Cutting the cation of heptalene into fragments: lower bounds in the extended Hubbard model

The neutral parent is C₁₂H₁₀, with the SMILES C1=CC=C2C=CC=CC=C2C=C1. Its 12 carbons, numbered in that order, have one π orbital each, and the 13 bonds are 1–2–…–12, 1–12 and 4–10. The Hamiltonian is H = −Σ tᵢⱼhᵢⱼ + U Σ nᵢ↑nᵢ↓ + V Σ (nᵢ − 1)(nⱼ − 1), where hᵢⱼ = Σσ (c†ᵢσ cⱼσ + h.c.) hops along a bond. The hopping tᵢⱼ is 0.9 on 4–10, and 1 on the other bonds, with U = 12 and V = 1.5 on the bonds.

We bound E₀, the lowest energy of this finite lattice model with 11 π electrons, using interacting pieces of at most seven atoms.

Bounds are rounded outwards (lower ones down, upper ones up). Gaps and percentages come from the printed numbers.

From above, the best determinant found gives −3.558 and a Lanczos vector of spin 1/2 over 731,808 determinants gives E₀ ≤ −5.116, with a hopping energy of −7.80. For a lower bound, put xᵢ = nᵢ − 1 and qᵢ = xᵢ²/2. Since Σxᵢ = −1, the on-site terms equal 12Σqᵢ − 6, and any multiple μ(Σxᵢ + 1) can be subtracted. If H is cut into pieces, E₀ is at least the sum of their lowest eigenvalues, each taken over all electron numbers N and spins S (Anderson's bound).

Start with the heptagons. Each term is shared equally among those of the two pieces that contain it. Here μ = −4.2, which leaves a constant of −1.8. Like pieces share a row.

piece | how many | N, S | energy ≥
−(h₁₂ + h₁,₁₂ + h₂₃ + h₃₄ + h₁₀,₁₁ + h₁₁,₁₂) − 0.45h₄,₁₀ + 12(q₁ + q₂ + q₃ + q₁₁ + q₁₂) + 6(q₄ + q₁₀) + 4.2(x₁ + x₂ + x₃ + x₁₁ + x₁₂) + 2.1(x₄ + x₁₀) + 1.5(x₁x₂ + x₁x₁₂ + x₂x₃ + x₃x₄ + x₁₀x₁₁ + x₁₁x₁₂) + 0.75x₄x₁₀ | 2 | 6, 0 | −2.028

So E₀ ≥ −1.8 − 2×2.028 = −5.856.

The next table tunes the shares, then adds a free-electron piece that spans the whole graph (its minimum is −Σ|one-electron levels|), and then lets overlapping pieces trade terms Sᵢ·Sⱼ, xᵢxⱼ and longer hops that cancel in the sum. Each entry has its own tuned μ.

pieces | how many | atoms in each | equal | tuned | free piece | trades | gap/hopping energy | seconds
bonds | 13 | 2 | −11.27 | −11.21 | −10.62 | −10.62 | 71% | 0.3
stars (an atom and its neighbours) | 12 | 3–4 | −7.31 | −6.64 | −6.64 | −6.63 | 19% | 0.7
connected triples | 16 | 3 | −7.78 | −7.22 | −7.22 | −7.21 | 27% | 0.6
heptagons | 2 | 7 | −5.78 | −5.78 | −5.78 | −5.78 | 8.5% | 36
connected sets of four | 22 | 4 | −7.43 | −6.24 | −6.24 | −6.21 | 14% | 2.0
bonds with all their neighbours | 13 | 4–6 | −6.98 | −6.10 | −6.10 | −6.05 | 12% | 5.0

For the heptagons, the three steps remove 0%, 0% and 0% of the equal shares' gap.

Here is a whole certificate on the heptagons, with the shares from the column “tuned” rounded. Here μ = −4.1, which leaves a constant of −1.9. Copies are images under the symmetries of H. A piece's slack is its mean in the symmetry-averaged trial state less its bound.

piece | copies | N, S | energy ≥ | slack
−(h₁₂ + h₁,₁₂ + h₂₃ + h₃₄ + h₁₀,₁₁ + h₁₁,₁₂) − 0.45h₄,₁₀ + 12(q₁ + q₂ + q₃ + q₁₁ + q₁₂) + 6(q₄ + q₁₀) + 4.1(x₁ + x₂ + x₃ + x₁₁ + x₁₂) + 2.05(x₄ + x₁₀) + 1.5(x₁x₂ + x₁x₁₂ + x₂x₃ + x₃x₄ + x₁₀x₁₁ + x₁₁x₁₂) + 0.75x₄x₁₀ | 2 | 6, 0 | −1.947 | 0.339

So E₀ ≥ −1.9 − 2×1.947 = −5.794. The best entry in the table of all the cuts gives −5.78 ≤ E₀ ≤ −5.116.